Density-matrix bounds for triplet thioformaldehyde (H₂CS) as the C–S bond stretches, (8e, 6o)

The model geometry, chosen for the triplet, is Cs, with these bond lengths in Å: C–S 1.69; each C–H 1.10. Angles: H1–C–H2 119°, H1–C–S 119°. From there C–S is set to r = 1.4, 1.69, 2, 2.5 and 2.9 Å, the pieces moving rigidly. At each point H is the Coulomb Hamiltonian of 8 electrons in the 6 natural orbitals of a ³A″ CASSCF/cc-pVDZ solution, with 8 inner orbitals (6 a′, 2 a″) kept full. This finite model is defined by its integrals in double precision, and its lower bounds say nothing about the continuum.

Orbitals at 1.69 Å (Cs labels; main atomic weights):
1 (a′): mainly s; S 3s 86%, C 2p 12%
2 (a′): π(C–S); S 3p 83%, C 2p 17%
3 (a′): σ(C–S); S 3p 57%, C 2p 30%
4 (a′): π*(C–S); C 2p 79%, S 3p 17%
5 (a″): S 3p
6 (a′): σ*(C–S); S 3p 39%, C 2p 27%

E(r) is H's lowest triplet eigenvalue, in millihartree (mEh) from −436.487 hartree. The correlation energy will mean its depth below Φ, the high-spin determinant of these orbitals with most weight in that state. How do the lower bounds hold up along this path, and what do they prove about its shape?

Energy bounds are rounded outwards (lower ones down, upper ones up). The gaps and percentages that follow come from the printed numbers, and are rounded up where marked ≤.

⟨H⟩ is linear in the one- and two-electron density matrices (the moments), so its minimum under conditions that every state obeys is a lower bound, here certified in interval arithmetic. The minimizing moments are called the optimum. With annihilators a, occupations n = a†a and their total N, ⟨B†B⟩ ≥ 0 for any linear combination B of monomials aa (D), a†a† (Q) or a†a (G). For aaa (T1) or a†aa (T2), the three-electron terms cancel in ⟨B†B + BB†⟩ ≥ 0. With S_z = S = 1, the sum rules are ⟨X(N↑ − 5)⟩ = ⟨X(N↓ − 3)⟩ = ⟨XS₊⟩ = 0 for X = 1 or a†a.

Full CI gives the trial state Ψ (³A″), which is numerically exact, so the gaps below are the lower bounds' own slack.
r | natural occupations | weight of Φ | correlation energy | E ≤
1.4 Å | 2.00 1.99 1.99 1.01 1.00 0.02 | 0.99 | 19.8 | 71.885
1.69 Å | 2.00 1.99 1.98 1.01 1.00 0.03 | 0.98 | 24.9 | −25.267
2 Å | 2.00 1.99 1.94 1.01 1.00 0.06 | 0.96 | 31.7 | −9.882
2.5 Å | 2.00 2.00 1.77 1.00 1.00 0.23 | 0.85 | 57.4 | 44.566
2.9 Å | 2.00 2.00 1.46 1.00 1.00 0.54 | 0.62 | 98.9 | 66.850

Lower bounds, with each gap as a share of the correlation energy:
r | DQ | DQG | DQG+T1 | DQG+T1+T2
1.4 Å | 46.1 (130%) | 71.617 (1.4%) | 71.792 (0.47%) | 71.884 (≤ 0.0051%)
1.69 Å | −63.8 (155%) | −25.744 (1.9%) | −25.386 (0.48%) | −25.268 (≤ 0.0041%)
2 Å | −85.0 (237%) | −10.284 (1.3%) | −9.980 (0.31%) | −9.883 (≤ 0.0032%)
2.5 Å | −136.6 (316%) | 44.278 (0.50%) | 44.487 (0.14%) | 44.565 (≤ 0.0018%)
2.9 Å | −171 (240%) | 66.761 (0.090%) | 66.810 (0.040%) | 66.849 (≤ 0.0011%)
mean seconds | 0.2 | 0.3 | 0.6 | 3.4

Next is the DQG optimum, uncertified. An eigenvalue is the least value of a condition's mean square over B with coefficients of norm 1 (– if above −10⁻⁵).
r | DQG gap | largest difference from Ψ's occupations | T1 eigenvalue | T2 eigenvalue | gap closed by T1
1.4 Å | 0.268 | 0.0009 | −0.00069 | −0.0012 | 65%
1.69 Å | 0.477 | 0.0013 | −0.0011 | −0.0017 | 75%
2 Å | 0.402 | 0.0034 | −0.0011 | −0.0021 | 76%
2.5 Å | 0.288 | 0.018 | −0.0038 | −0.0054 | 73%
2.9 Å | 0.089 | 0.0063 | −0.0011 | −0.0012 | 55%

At 1.69 Å, where the DQG gap is largest in mEh, Ψ has the leading weights |222110⟩ 0.979, |211211⟩ 0.0079, |220112⟩ 0.0077 (digits are occupations of that point's natural orbitals, in order). The DQG optimum violates T1, for example on orbitals 2 [π(C–S)] and 5 [S 3p]. For B = a₅↓a₅↑a₂↓ (braces are anticommutators), {B†, B} = n₂↓n₅↑n₅↓ + (1−n₂↓)(1−n₅↑)(1−n₅↓) = 1 − n₂↓ − n₅↑ − n₅↓ + n₂↓n₅↑ + n₂↓n₅↓ + n₅↑n₅↓ has the rounded mean 0.0000 in Ψ, but −0.0006 in that optimum. Alone, this inequality gives E ≥ −25.733, closing 2.3% of the gap.

That optimum also violates T2, for example on orbitals 1 [mainly s], 5 [S 3p] and 6 [σ*(C–S)]. For B = a†₅↑a₆↓a₁↓, {B†, B} = n₁↓(1−n₅↑)n₆↓ + (1−n₁↓)n₅↑(1−n₆↓) = n₅↑ − n₁↓n₅↑ + n₁↓n₆↓ − n₅↑n₆↓ has the mean 0.0001 in Ψ, but −0.0003 in that optimum. Alone, this inequality gives E ≥ −25.735, closing 1.9% of the gap.

At 2.9 Å, Ψ has the leading weights |222110⟩ 0.620, |221111⟩ 0.219, |220112⟩ 0.155. The DQG optimum violates T1, for example on orbitals 2 [S 3p], 5 [C 2p] and 6 [σ*(C–S)]. Take B₁ = a₆↓a₅↑a₂↓ and B₂ = a₅↓a₅↑a₂↓.
rounded mean of | Ψ | DQG
{B₁†, B₁} = n₂↓n₅↑n₆↓ + (1−n₂↓)(1−n₅↑)(1−n₆↓) = 1 − n₂↓ − n₅↑ − n₆↓ + n₂↓n₅↑ + n₂↓n₆↓ + n₅↑n₆↓ | 0.1560 | 0.1556
{B₂†, B₂} = n₂↓n₅↑n₅↓ + (1−n₂↓)(1−n₅↑)(1−n₅↓) | 0.0011 | 0.0003
{B₁†, B₂} = [n₂↓n₅↑ − (1−n₂↓)(1−n₅↑)]a†₆↓a₅↓ = −(1 − n₂↓ − n₅↑)a†₆↓a₅↓ | −0.0116 | −0.0116
In the last column the cross term's size exceeds the Cauchy–Schwarz limit √(0.1556×0.0003) = 0.0068. For B = B₁ + 9B₂, ⟨B†B + BB†⟩ = 0.1556 + 81×0.0003 − 18×0.0116 = −0.0289, against 0.0363 in Ψ. Alone, this 2×2 block, the better of two tried, gives E ≥ 66.763, closing 2.2% of the gap.

One point's lower bound and another's upper bound enclose E(2.9 Å) − E(1.69 Å), which the trial energies put at 92.117.
conditions | at least | at most | width over that
DQG | 66.761 − (−25.267) = 92.028 | 66.850 − (−25.744) = 92.594 | 0.61%
DQG+T1 | 66.810 − (−25.267) = 92.077 | 66.850 − (−25.386) = 92.236 | 0.17%
DQG+T1+T2 | 66.849 − (−25.267) = 92.116 | 66.850 − (−25.268) = 92.118 | 0.0022%
DQG proves that 1.69 Å is the lowest of these points in this orbital space, whereas DQ cannot rule out 2 Å, 2.5 Å or 2.9 Å.